Do 4dπ and 4fσ cross in NBe¹⁰⁺?

An electron in ℝ³ has H = −½Δ − 7/r_A − 4/r_B in atomic units, with A and B fixed R apart. In ξ = (r_A+r_B)/R and η = (r_B−r_A)/R, the level 4dπ has axial angular momentum m = 1, one node in ξ and one node in η, and 4fσ has m = 0, no node in ξ and 3 nodes in η (the names are those of the united atom). Are their energies E(R) ever equal?

Bounds are rounded outwards (lower ones down, upper ones up). The column "apart by at least" and the percentage come from the printed bounds.

4dπ starts from charge 11's 4d as −121/32 − 0.5042R². 3pπ and 4dπ never cross, so at large R they end at −49/18 (n = 3 on A) and −49/32 (n = 4 on A), 4dπ with parabolic numbers n₁ = 1, n₂ = 1. There it is about −49/32 − 4/R.
4fσ starts from charge 11's 4f as −121/32 − 0.3361R². 1sσ, 2pσ, 3dσ and 4fσ never cross, so at large R they end at −49/2 (n = 1 on A), −8 (n = 1 on B), −49/8 (n = 2 on A) and −49/18 (n = 3 on A), 4fσ with parabolic numbers n₁ = 0, n₂ = 2. There it is about −49/18 − 4/R − 36/(7R²).
These series put 4dπ lower at small R and 4fσ lower at large R.

With E = −2p²/R², 2r_Ar_B(H−E) is the sum of X = −∂(ξ²−1)∂ + m²/(ξ²−1) + p²(ξ²−1) − 11Rξ on ξ > 1 and Y = −∂(1−η²)∂ + m²/(1−η²) + p²(1−η²) − 3Rη on |η| < 1. 4dπ pairs X's second eigenvalue α with Y's second β, and 4fσ the lowest with the fourth. As α + β grows with p and vanishes at the level, a level is above a trial energy exactly when its α + β > 0 there. On Laguerre and Legendre series, X and Y are diagonal plus a sum of squares. Dropping the squares beyond a cut gives exact floors under α and β, and zeroing the coefficients beyond it gives ceilings.
At R = 0.3 and p = 0.4143, 4dπ has α ≤ −6.114 and β ≤ 6.109, so α + β ≤ −0.005; 4fσ has α ≥ −12.086 and β ≥ 12.092, so α + β ≥ 0.006. So 4dπ < −2(0.4143/0.3)² < 4fσ.
At R = 0.5 and p = 0.695, 4dπ has α ≥ −6.25 and β ≥ 6.30, so α + β ≥ 0.05; 4fσ has α ≤ −12.285 and β ≤ 12.262, so α + β ≤ −0.023. So 4fσ < −2(0.695/0.5)² < 4dπ.
Hence they cross between 0.3 and 0.5. At 0.5, cuts at N Laguerre and L Legendre terms give:
N | L | 4fσ | 4dπ | apart by at least | time
3 | 5 | [−3.94, −3.83] | [−3.87, −3.82] | overlap | 7 ms
4 | 7 | [−3.8714, −3.8713] | [−3.8419, −3.8413] | 0.0294 | 5 ms

Bisecting [0.3, 0.5], with cuts that enclose each level to 1/30 of their difference before rounding:
R | 4dπ | 4fσ | lower | N, L (each the larger of the two levels')
0.4 | [−3.8325, −3.8323] | [−3.8376, −3.8373] | 4fσ | 5, 6
0.35 | [−3.8251, −3.8250] | [−3.8238, −3.8237] | 4dπ | 6, 7
0.38 | [−3.8297, −3.8296] | [−3.8318, −3.8316] | 4fσ | 6, 7
0.36 | [−3.82665, −3.82664] | [−3.82635, −3.82633] | 4dπ | 7, 7
0.37 | [−3.82819, −3.82816] | [−3.82898, −3.82897] | 4fσ | 6, 7
0.365 | [−3.82743, −3.82741] | [−3.82765, −3.82764] | 4fσ | 7, 7
0.362 | [−3.826959, −3.826955] | [−3.826862, −3.826860] | 4dπ | 8, 7
0.364 | [−3.82727, −3.82726] | [−3.82739, −3.82738] | 4fσ | 8, 7
0.363 | [−3.827110, −3.827109] | [−3.827123, −3.827122] | 4fσ | 9, 8
A crossing lies in [0.362, 0.363], a range of 0.28%. The product RE falls as R grows, by the virial theorem, so the energy there is between 0.363×(−3.8272)/0.362 ≥ −3.838 and 0.362×(−3.8269)/0.363 ≤ −3.816, using long cuts for 4dπ's floor at 0.363 and its ceiling at 0.362.

There, uncertified, 4dπ has kinetic energy 3.883, ⟨ξ⟩ = 5.11 and ⟨η⟩ = −0.03 in its eigenfunctions of X and Y, and 4fσ has 3.922, 6.90 and −0.02, so the slopes differ by 0.039/0.362 ≈ 0.11.

Since RE falls, on a stretch [x, y] the difference 4dπ − 4fσ is at least (y × 4dπ's floor at y − x × 4fσ's ceiling at x)/y:
on [0.927, 1], (0.927×4.16 − 1×3.75)/1 ≥ 0.106;
on [0.871, 0.927], (0.871×4.1 − 0.927×3.78)/0.927 ≥ 0.0723;
on [0.827, 0.871], (0.827×4.06 − 0.871×3.79)/0.871 ≥ 0.0649;
on [0.791, 0.827], (0.791×4.03 − 0.827×3.81)/0.827 ≥ 0.0445;
on [0.761, 0.791], (0.761×4.01 − 0.791×3.82)/0.791 ≥ 0.0379;
on [0.736, 0.761], (0.736×3.99 − 0.761×3.82)/0.761 ≥ 0.0389;
on [0.714, 0.736], (0.714×3.98 − 0.736×3.83)/0.736 ≥ 0.0310;
on [0.5, 0.5027], (0.5×3.871 − 0.5027×3.842)/0.5027 ≥ 0.00820.
With 28 more such stretches, not shown, that excludes a crossing from 0.5 to 1.